A bound from hypervirial identities for a sextic potential in four dimensions

(a) A particle in four dimensions has H = −∇² + V with V = r⁶ (ħ²/2m = 1). E₀ is its lowest energy. Bound E₀ from below using only the relations between the moments of an eigenstate.
(b) E₀ is its lowest energy with angular momentum ℓ = 1. The rest is as in (a).
(c) E₀ is its lowest energy with angular momentum ℓ = 3. The rest is as in (a).

Bounds are rounded outwards (lower ones down, upper ones up). Gaps and percentages come from the rounded numbers as printed.

(a) The ground state has no node, so work among radial states. Here ∇²ψ = ψ″ + 3ψ′/r, with weight r³.

In an eigenstate the commutator of H with rⁿ⁺¹ d/dr averages to zero. Eliminating ψ′² by the equation of motion leaves E⟨rⁿ⟩ = ⟨rⁿV + rⁿ⁺¹V′/(2n + 2)⟩ − (n(n − 2)(n + 2)/(4(n + 1)))⟨rⁿ⁻²⟩. A combination of these reads E⟨w⟩ = ⟨wU⟩, and if its weight w(r) is positive then E ≥ inf U.

Here
  n = 2: E⟨r²⟩ = ⟨2r⁸⟩
  n = 4: E⟨r⁴⟩ = ⟨8r¹⁰/5 − 12r²/5⟩
  n = 6: E⟨r⁶⟩ = ⟨10r¹²/7 − 48r⁴/7⟩
The weight w = r⁶ − 3r⁴ + 3r² = r²(r² − 3/2)² + 3r²/4 gives wU = 10r¹²/7 − 24r¹⁰/5 + 6r⁸ − 48r⁴/7 + 36r²/5, and
  (r⁴ − 3r² + 3)(U − 12/5) = 10r¹⁰/7 − 24r⁸/5 + 6r⁶ − 12r⁴/5 + 12r²/35 = r²(r² − 1/3)²[(10/7)(r² − 101/75)² + 3898/7875] + 4r⁶/21 + 16r⁴/189 ≥ 0
so E₀ ≥ 12/5 = 2.4.

Upper bound. The mean energy of any trial state is at least E₀. The state ψ = e^(−ar²/2) has ⟨rⁿ⁺²⟩/⟨rⁿ⟩ = (n + 4)/(2a), and kinetic energy 2a. So ⟨H⟩ = 2a + 24/a³, which has a minimum near a = 2.45, and a = 5/2 gives E₀ ≤ 5 + 192/125 = 817/125 = 6.536.

A more flexible state does better. Take ψ = (1 + 4r²/3)φ with φ = e^(−5r²/3), so that ψ′/φ = −40r³/9 − 2r/3. Averaging over the normalized φ², ⟨rⁿ⁺²⟩/⟨rⁿ⟩ = 3(n + 4)/20, so ⟨r²⟩ = 3/5, ⟨r⁴⟩ = 27/50, ⟨r⁶⟩ = 81/125, ⟨r⁸⟩ = 243/250 and ⟨r¹⁰⟩ = 2187/1250. Then
  norm = ⟨16r⁴/9 + 8r²/3 + 1⟩ = 24/25 + 8/5 + 1 = 89/25
  kinetic = ⟨1600r⁶/81 + 160r⁴/27 + 4r²/9⟩ = 64/5 + 16/5 + 4/15 = 244/15
  potential = ⟨16r¹⁰/9 + 8r⁸/3 + r⁶⟩ = 1944/625 + 324/125 + 81/125 = 3969/625
and E₀ ≤ (244/15 + 3969/625)/(89/25) = 42407/6675 < 6.354.

So 2.400 ≤ E₀ ≤ 6.354, a gap of 63% of the zero-point energy. Numerically (uncertified) E₀ ≈ 6.2985. On the same scale the lower bound misses it by 62%, and the upper bounds 6.536 and 6.354 by 3.8% and 0.88%.

(b) Writing ψ = rYf(r), with Y a spherical harmonic, makes f a radial function in 6 dimensions, with ∇²f = f″ + 5f′/r and weight r⁵.

Eliminating f′² by the equation of motion leaves E⟨rⁿ⟩ = ⟨rⁿV + rⁿ⁺¹V′/(2n + 2)⟩ − (n(n − 4)(n + 4)/(4(n + 1)))⟨rⁿ⁻²⟩.

Here
  n = 2: E⟨r²⟩ = ⟨2r⁸ + 2⟩
The weight w = r² gives wU = 2r⁸ + 2, and
  r²(U − 7/2) = 2r⁸ − 7r²/2 + 2 = 2(r⁴ − 7/12)² + (7/3)(r² − 3/4)² + 1/144 ≥ 0
so E₀ ≥ 7/2 = 3.5.

Add
  n = 4: E⟨r⁴⟩ = ⟨8r¹⁰/5⟩
  n = 6: E⟨r⁶⟩ = ⟨10r¹²/7 − 30r⁴/7⟩
The weight w = r⁶ − 15r⁴/4 + 15r²/4 = r²(r² − 15/8)² + 15r²/64 gives wU = 10r¹²/7 − 6r¹⁰ + 15r⁸/2 − 30r⁴/7 + 15/2, and
  r²(4r⁴ − 15r² + 15)(U − 27/5) = 40r¹²/7 − 24r¹⁰ + 30r⁸ − 108r⁶/5 + 447r⁴/7 − 81r² + 30 = (r² − 4/5)²[(r² − 2)²(40r⁴/7 + 8r² + 82/7) + 307r²/56 + 1/56] + 1957r⁶/1400 + 471r⁴/1400 ≥ 0
so E₀ ≥ 27/5 = 5.4.

Upper bound. The state f = e^(−ar²/2) has ⟨rⁿ⁺²⟩/⟨rⁿ⟩ = (n + 6)/(2a), and kinetic energy 3a. So ⟨H⟩ = 3a + 60/a³, which has a minimum near a = 2.78, and a = 3 gives E₀ ≤ 9 + 20/9 = 101/9 < 11.23.

A more flexible state does better. Take f = (1 + 3r²)φ with φ = e^(−2r²), so that f′/φ = 2r − 12r³. Averaging over the normalized φ², ⟨rⁿ⁺²⟩/⟨rⁿ⟩ = (n + 6)/8, so ⟨r²⟩ = 3/4, ⟨r⁴⟩ = 3/4, ⟨r⁶⟩ = 15/16, ⟨r⁸⟩ = 45/32 and ⟨r¹⁰⟩ = 315/128. Then
  norm = ⟨9r⁴ + 6r² + 1⟩ = 27/4 + 9/2 + 1 = 49/4
  kinetic = ⟨144r⁶ − 48r⁴ + 4r²⟩ = 135 − 36 + 3 = 102
  potential = ⟨9r¹⁰ + 6r⁸ + r⁶⟩ = 2835/128 + 135/16 + 15/16 = 4035/128
and E₀ ≤ (102 + 4035/128)/(49/4) = 17091/1568 < 10.90.

So 5.40 ≤ E₀ ≤ 10.90, a gap of 51% of the height above the bottom of the well. Numerically (uncertified) E₀ ≈ 10.822. On the same scale the lower bounds 3.50 and 5.40 miss it by 68% and 50%, and the upper bounds 11.23 and 10.90 by 3.8% and 0.72%.

(c) Writing ψ = r³Yf(r), with Y a spherical harmonic, makes f a radial function in 10 dimensions, with ∇²f = f″ + 9f′/r and weight r⁹.

Eliminating f′² by the equation of motion leaves E⟨rⁿ⟩ = ⟨rⁿV + rⁿ⁺¹V′/(2n + 2)⟩ − (n(n − 8)(n + 8)/(4(n + 1)))⟨rⁿ⁻²⟩.

Here
  n = 2: E⟨r²⟩ = ⟨2r⁸ + 10⟩
The weight w = r² gives wU = 2r⁸ + 10, and
  r²(U − 80/7) = 2r⁸ − 80r²/7 + 10 = r²(r² − 1)²(2r² + 4) + 6(r² − 9/7)² + 4/49 ≥ 0
so E₀ ≥ 80/7 > 11.42.

Upper bound. Take f = φ = r e^(−2r²), so that f′/φ = 1/r − 4r. Averaging over the normalized φ², ⟨rⁿ⁺²⟩/⟨rⁿ⟩ = (n + 12)/8, so ⟨1/r²⟩ = 4/5, ⟨r²⟩ = 3/2 and ⟨r⁶⟩ = 21/4. Then
  kinetic = ⟨16r² − 8 + 1/r²⟩ = 24 − 8 + 4/5 = 84/5
  potential = ⟨r⁶⟩ = 21/4
and E₀ ≤ 84/5 + 21/4 = 441/20 = 22.05.

So 11.42 ≤ E₀ ≤ 22.05, a gap of 49% of the height above the bottom of the well. Numerically (uncertified) E₀ ≈ 21.902. On the same scale the lower bound misses it by 48%, and the upper by 0.68%.